Pairing of 8 active neutrons in the sd and f7/2 orbits above ¹⁶O: quasi-spin bounds

Above a frozen core, the model keeps four levels (d5/2, s1/2, d3/2, f7/2) at ε = 0, 0.9, 5.1, 10 MeV, with room for 3, 1, 2, 4 time-reversed pairs. Of the 8 neutrons, one in d3/2 and one in f7/2 stay unpaired (seniority 2), and their fixed energy 15.1 is left out. With p_j pairs in level j, and S₊ = Σ S_j₊ creating a pair in any state,
H = 1.8 p₂ + 10.2 p₃ + 20 p₄ − G S₊S₋, G = 6 MeV.
Bound the lowest energy E in this sector.

Bounds are rounded outwards (lower ones down, upper ones up), and the terms that go into them to the safe side. Gaps come from the printed numbers, unless stated otherwise.

Blocking leaves Ω = 3, 1, 1, 3 places for 3 pairs. The levels are quasi-spins 3/2, 1/2, 1/2, 3/2, with S_j₊S_j₋ = p_j(Ω_j − p_j + 1). The Fermi sea p = (3, 0, 0, 0) gives E ≤ 0 − 6·(3·1) = −18. The total quasi-spin is ≤ 4, so its Casimir gives S₊S₋ ≤ 3·6 = 18 and E ≥ 0 − 6·18 = −108. The state φ that attains 18 fills each level to 3/8, and has energy (3/8)·72 − 108 ≤ −81.0.

Pair vibrations (RPA). Close the lowest two levels, with four pairs and energy 1.8. Let b = S_j₋/√Ω_j above and S_j₊/√Ω_j below. Then b†b is at most the number of excitations and [b, b†] ≤ 1, so Bogoliubov's sum of squares for true bosons, if stable, still bounds H from below. Give the bosons the coupling 0.73, and bound the other 5.27 of G by the Casimir. The modes solve
3/z + 1/(z − 1.8) + 1/(10.2 − z) + 3/(20 − z) = 1/0.73.
At z = 4.66 the left side is at most 0.6438 + 0.3497 + 0.1806 + 0.1956 < 1/0.73, so this chemical potential is stable, and the roots below that are ≤ 1.15 and 4.66. Their shifts from the closed levels give the zero-point energy, and the missing pair counts at the chemical potential, so E ≥ 1.8 − 4.66 − (1.15 − 0) − (4.66 − 1.8) − 5.27·18 ≥ −101.8.

Schur complement. The state φ draws 3 of 8 places without replacement, so its energy variance is (3·5/7)·[1307.28/8 − (72/8)²] ≤ 176.6. Orthogonal to φ the quasi-spin is ≤ 3, so S₊S₋ ≤ 2·5 and H ≥ 0 − 6·10 = −60. The lower root of (−81 − E)(−60 − E) = 176.6 gives E ≥ −87.44.

Barta. No off-diagonal element of H is positive, so E is at least the least local energy Hψ/ψ of any ψ > 0. With the amplitude Π x_j^p_j on each placement of the 3 pairs, Hψ/ψ = Σ 2ε_j p_j − G[3 + (Σ p_j/x_j)(Σ (Ω_j − p_j) x_j)]. For x = 1, 0.957, 0.794, 0.67, the five lowest of the 12 fillings p and the highest are
(3, 0, 0, 0): 0 − 6·(3 + 3·3.761) ≥ −85.70
(2, 1, 0, 0): 1.8 − 6·(3 + 3.045·3.804) ≥ −85.70
(0, 0, 0, 3): 60 − 6·(3 + 4.47762·4.751) ≥ −85.64
(0, 0, 1, 2): 50.2 − 6·(3 + 4.2446·4.627) ≥ −85.64
(1, 1, 1, 0): 12 − 6·(3 + 3.3044·4.01) ≥ −85.51
(1, 0, 0, 2): 40 − 6·(3 + 3.9851·4.421) ≥ −83.71
So E ≥ −85.70.

Two-level pieces. Write H as a sum of three pieces, each with one step of the spectrum and a share of G, so that E is at least the sum of their minima. With q pairs above level k, a piece is tridiagonal in q, for two quasi-spins that Perron–Frobenius makes maximal.
k | piece | quasi-spins | q | lowest ≥
1 | 1.8 q − 0.54 S₊S₋ | 3/2, 5/2 | 0 to 3 | −6.734
2 | 8.4 q − 2.64 S₊S₋ | 2, 2 | 0 to 3 | −36.706
3 | 9.8 q − 2.82 S₊S₋ | 5/2, 3/2 | 0 to 3 | −41.778
Piece 1 has diagonal (−1.62, −3.06, −2.34, 0.54) and off-diagonal −0.54·(√15, √32, √27). Shifted by 6.734, its pivots are 5.11, 2.82, 1.08, 0.0078 > 0.
Piece 2 has diagonal (−15.84, −18, −9.6, 9.36) and off-diagonal −2.64·(√24, 6, √24). Shifted by 36.706, its pivots are 20.9, 10.7, 3.63, 0.037 > 0.
Piece 3 has diagonal (−25.38, −21.22, −5.78, 20.94) and off-diagonal −2.82·(√27, √32, √15). Shifted by 41.778, its pivots are 16.4, 7.46, 1.90, 0.077 > 0.
Summing all three, E ≥ −85.22.

The projected BCS state (S₁₊ + 0.96 S₂₊ + 0.8 S₃₊ + 0.66 S₄₊)³|blocked⟩/3! has a squared norm of about 20.9, the t³ coefficient of (1 + t)³ (1 + 0.9216 t) (1 + 0.64 t) (1 + 0.4356 t)³. It has ⟨p⟩ ≈ 1.42, 0.451, 0.350, 0.776 and, from unrounded values, Σ 2ε_j⟨p_j⟩ ≤ 19.9024 and ⟨S₊S₋⟩ ≥ 17.4173, so E ≤ 19.9024 − 6·17.4173 ≤ −84.601. Barta's least and greatest local energies Hψ/ψ for a converged ψ > 0 (12 components, 10 ms) give −84.605 ≤ E ≤ −84.604, with ⟨p⟩ ≈ 1.42, 0.451, 0.351, 0.775. That upper bound is a gain of 66.604 MeV on the sea, of which this projected state misses 0.0045%.

The column G = 6 gives the gap from each lower bound above to −84.604, as a share of that gain. The other two use their own gains, and retuned, unrounded bounds.
method | G = 1.5 | G = 6 | G = 24 | time
Casimir | 189% | 35% | 7.8% | <1 ms
bosons | 108% | 26% | 5.9% | 60 ms
Schur | 134% | 4.3% | 0.044% | <1 ms
Barta | 17% | 1.6% | 0.093% | 20 ms
two-level pieces | 20% | 0.92% | 0.046% | 30 ms